Ground-state phase diagram of the hard-core lattice gas on the ruby lattice

The infinite ruby lattice has sites (−1,−1), (2,−1), (1,1), (3,1), (−1,2), (1,3), repeated with periods (5,0) and (0,5), with metric R² = x² + xy + y². Each site has an occupation n = 0 or 1, and H = Σ V nᵢnⱼ − Σ μ nᵢ, counting each pair once, with couplings labelled by symmetry class. No two particles may form a pair of class 1.

class | R² | example | pairs per site
1 | 3 | (2,−1) to (1,1) | 1
2 | 4 | (1,1) to (3,1) | 1
3 | 7 | (4,−1) to (1,1) | 1
5 | 12 | (−1,−1) to (1,1) | 1/2

Bound the ground-state energy per site, E₀, for all real V₂, V₃, V₅ and μ.

With spatial averages θ = ⟨n⟩ and P = ⟨nᵢnⱼ⟩, the energy per site is E = −μθ + V₂P₂ + V₃P₃ + (1/2)V₅P₅. An inequality that holds in every state of a small cluster can be averaged over all the cluster's symmetry images. That makes it a linear constraint on these moments in any configuration, periodic or not. Below, a, b, c, … are the values on a cluster's sites, in order, and brackets give the classes of their pairs.

On the pair a (−1,−1), b (1,1) [in class 5], L₁ = ⟨a(1−b)⟩ = θ − P₅ ≥ 0.
On the right triangle a (2,−1), b (1,1), c (3,1) [ab excluded; bc in class 2; ac in 3], the integer N = a+b−c has ⟨N⟩ = θ and ⟨N²⟩ = 3θ − 2P₂ − 2P₃, so N(N−1) ≥ 0 gives L₂ = θ − P₂ − P₃ ≥ 0.
On (1,1), (3,1), (1,3) [all pairs in class 2], (a+b+c−1)(a+b+c−2) ≥ 0 gives L₃ = 1 − 3θ + 3P₂ ≥ 0.
On a (1,−2), b (2,−1), c (−2,1), d (1,1) [ab, bd excluded; ac, ad, cd in a further class 4, with R² = 9; bc in 5], N = 2a+3b−c+2d has ⟨N⟩ = 6θ and ⟨N²⟩ = 18θ − 6P₅, so (N−2)(N−3) ≥ 0 gives L₄ = 1 − 2θ − P₅ ≥ 0.
On the rectangle a (2,−1), b (4,−1), c (1,1), d (3,1) [ac, bd excluded; ab, cd in 2; ad, bc in 3], N = a+b+c+d has ⟨N⟩ = 4θ and ⟨N²⟩ = 4θ + 4P₂ + 4P₃, so (N−1)(N−2) ≥ 0 gives L₅ = 1 − 4θ + 2P₂ + 2P₃ ≥ 0.
On a (1,−2), b (2,−1), c (4,−1), d (1,1), e (3,1), f (−1,2), g (1,3), add these lines, whose means follow the arrows:
  f − a → 0
  2eg → 2P₂
  −(be + cd) − 2fg → −4P₃
  af → P₅
  ac − ef → 0, in a further class 6, with R² = 13
Over 48 allowed states the least sum is −1, so L₆ = 1 + 2P₂ − 4P₃ + P₅ ≥ 0.
On a (1,−2), b (−1,−1), c (2,−1), d (−2,1), e (1,1), f (3,1), g (−1,2), k (1,3), add:
  5(c + g) − (a + b + d + e) → 6θ
  6fk → 6P₂
  −6(cf + gk) → −12P₃
  ag + be + cd → 3P₅
  ad + ae + bc + bg + de − 5cg → 0, in class 4
Over 72 allowed states the least sum is −1, so L₇ = 1 + 6θ + 6P₂ − 12P₃ + 3P₅ ≥ 0.
On a (2,−1), b (4,−1), c (1,1), d (3,1), e (6,1), f (−1,2), g (4,2), k (1,3), l (−1,4), m (2,4), o (1,6), add:
  2(b + l) + e + o → 6θ
  −2(ab + dk + fl + gm) → −8P₂
  −(bc + cl) − 2(dm + gk) → −6P₃
  −3(be + lo) → −6P₅
  2af − (de + ko) → 0, in class 4
Over 320 allowed states the least sum is −2, so L₈ = 1 + 3θ − 4P₂ − 3P₃ − 3P₅ ≥ 0.
On a (1,−2), b (6,−2), c (2,−1), d (4,−1), e (−2,1), f (1,1), g (3,1), k (6,1), l (−1,2), m (4,2), o (1,3), p (−1,4), r (2,4), s (−2,6), t (1,6), add:
  6(f + g + o) + 3(c + d + l + m + p + r) → 36θ
  −10(fg + fo + go) − 12(cd + lp + mr) → −66P₂
  −9(cg + df + fp + gr + lo + mo) → −54P₃
  −6(al + bm + ce + dk + pt + rs) → −36P₅
  6(cl + dm + pr) − 6(ae + bk + st) → 0, in class 4
  3(ad + bc + ep + kr + ls + mt) − 3(co + do + fm + fr + gl + gp) → 0, in class 6
  6(ab + es + kt) − 6(cr + dp + lm) → 0, in a further class 8′, with R² = 25
Over 2,197 allowed states the least sum is −18, so L₉ = 3 + 6θ − 11P₂ − 9P₃ − 6P₅ ≥ 0.

These, with the obvious P₂ ≥ 0, P₃ ≥ 0 and P₅ ≥ 0, enclose a polytope with 17 vertices. As E is linear, its least value at a vertex bounds E₀ from below.

vertex | k with Lₖ = 0 | θ | P₂ | P₃ | P₅ | E
I | 2, 4, 5 | 1/2 | 1/2 | 0 | 0 | (V₂ − μ)/2
II | 1, 2, 3, 4, 6, 7, 8, 9 | 1/3 | 0 | 1/3 | 1/3 | (2V₃ + V₅ − 2μ)/6
III | 1, 2 | 0 | 0 | 0 | 0 | 0
IV | 2, 3, 4, 5, 6 | 1/2 | 1/6 | 1/3 | 0 | (V₂ + 2V₃ − 3μ)/6
V | 3, 6, 7 | 1/3 | 0 | 1/4 | 0 | (3V₃ − 4μ)/12
VI | 1, 3, 4, 5 | 1/3 | 0 | 1/6 | 1/3 | (V₃ + V₅ − 2μ)/6
VII | 3, 5 | 1/3 | 0 | 1/6 | 0 | (V₃ − 2μ)/6
VIII | 5 | 1/4 | 0 | 0 | 0 | −μ/4
IX | 2, 7 | 1/6 | 0 | 1/6 | 0 | (V₃ − μ)/6
X | 1, 4, 5 | 1/3 | 1/6 | 0 | 1/3 | (V₂ + V₅ − 2μ)/6
XI | 1, 4, 8 | 1/3 | 1/4 | 0 | 1/3 | (3V₂ + 2V₅ − 4μ)/12
XII | 1, 2, 8 | 1/4 | 1/4 | 0 | 1/4 | (2V₂ + V₅ − 2μ)/8
XIII | 1, 5 | 1/4 | 0 | 0 | 1/4 | (V₅ − 2μ)/8
XIV | 2, 6, 7 | 1/3 | 1/18 | 5/18 | 0 | (V₂ + 5V₃ − 6μ)/18
XV | 4, 8, 9 | 10/27 | 1/3 | 0 | 7/27 | (18V₂ + 7V₅ − 20μ)/54
XVI | 2, 8, 9 | 1/3 | 1/3 | 0 | 2/9 | (3V₂ + V₅ − 3μ)/9
XVII | 2, 4, 9 | 3/7 | 3/7 | 0 | 1/7 | (6V₂ + V₅ − 6μ)/14

Periodic structures realize these:
I: particles only where x ≡ 2, 4 mod 5 (6-site cell).
II: particles only where x ≡ 2, 3 mod 5 (6-site cell).
III: the empty lattice.
IV: particles only where y ≡ 1, 4, 7, 8 mod 10 (12-site cell).
V: particles only where 2x − y ≡ 1, 4 mod 10 (12-site cell).
VI: particles only at (−1,−1), (1,1), (2,4), (3,6), with periods (5,0), (−5,10) (12-site cell).
VII: particles only at (−1,−3), (1,−2), (1,1), (2,4), with periods (5,0), (−5,10) (12-site cell).
VIII: particles only at (−1,−3), (3,1), (−1,4), with periods (5,0), (−5,10) (12-site cell).
IX: particles only where y ≡ 2, 3 mod 10 (12-site cell).
X: particles only at (4,−3), (−1,−1), (1,1), (3,1), (1,3), (−3,4), with periods (5,5), (−5,10) (18-site cell).
XI: particles only at (−1,−3), (4,−3), (−3,−1), (−1,−1), (1,1), (3,1), (1,3), (6,3), with periods (10,0), (0,10) (24-site cell).
XII: particles only at (−1,−3), (−3,−1), (−1,−1), (1,1), (3,1), (1,3), with periods (10,0), (0,10) (24-site cell).
XIII: particles only at (6,−2), (−1,−1), (1,1), (4,2), (−3,4), (3,6), with periods (10,0), (0,10) (24-site cell).
XIV: particles only at (−3,−1), (4,−1), (−2,1), (1,1), (−6,2), (4,2), (−4,3), (6,3), (−1,4), (2,4), (−4,6), (3,6), with periods (10,−10), (5,10) (36-site cell).
XV: particles only at (−3,−6), (−1,−6), (2,−6), (4,−6), (6,−4), (8,−4), (−1,−3), (6,−2), (−3,−1), (−1,−1), (1,1), (3,1), (6,1), (8,1), (−4,3), (1,3), (6,3), (−6,7), (−1,7), (4,7), with periods (15,0), (0,15) (54-site cell).
XVI: particles only at (−3,−6), (−1,−6), (2,−6), (4,−6), (6,−4), (8,−4), (−1,−3), (6,−2), (−3,−1), (−1,−1), (1,1), (3,1), (6,1), (8,1), (1,3), (6,3), (−1,7), (4,7), with periods (15,0), (0,15) (54-site cell).

No structure was found for XVII, so the bounds do not meet everywhere. At μ = 0, V₂ = −2, V₃ = 0, V₅ = −3, for example, XVII and XV give −15/14 ≤ E₀ ≤ −19/18, a gap of 1.5% of the range of the realized vertices' energies, −19/18 to 0. A structure found away from the vertices narrows this gap. A realized vertex is a ground state wherever no adjacent vertex (in brackets) is lower, for example:
XIV: V₃ + 3V₅ ≥ V₂ (II), 2V₂ + V₃ ≥ 3μ (IV), 2V₂ + V₃ ≤ 0 (V), 3μ ≥ V₂ + 2V₃ (IX).
XV: 9V₃ + V₅ + μ ≥ 9V₂ (II), 4V₅ + 4μ ≥ 9V₂ (XI), 2μ ≥ V₅ (XVI), 18V₂ ≥ 11V₅ + 11μ (XVII).
XVI: 6V₃ + V₅ ≥ 6V₂ (II), V₅ + 6μ ≥ 6V₂ (XII), V₅ ≥ 2μ (XV), 12V₂ ≥ 5V₅ + 12μ (XVII).

The last table starts from the box in which each moment has its own range, and admits the Lₖ by cluster size. It counts the region's vertices and those that a structure realizes. The searches whose results were kept took 0.6 s.

inequalities | vertices | realized | relative volume
none | 16 | 1 | 451
up to 2 sites | 12 | 1 | 226
up to 3 sites | 11 | 2 | 11.8
up to 4 sites | 11 | 9 | 1.02
up to 7 sites | 12 | 10 | 1.012
up to 8 sites | 13 | 12 | 1.009
up to 11 sites | 15 | 14 | 1.001
up to 15 sites | 17 | 16 | 1.000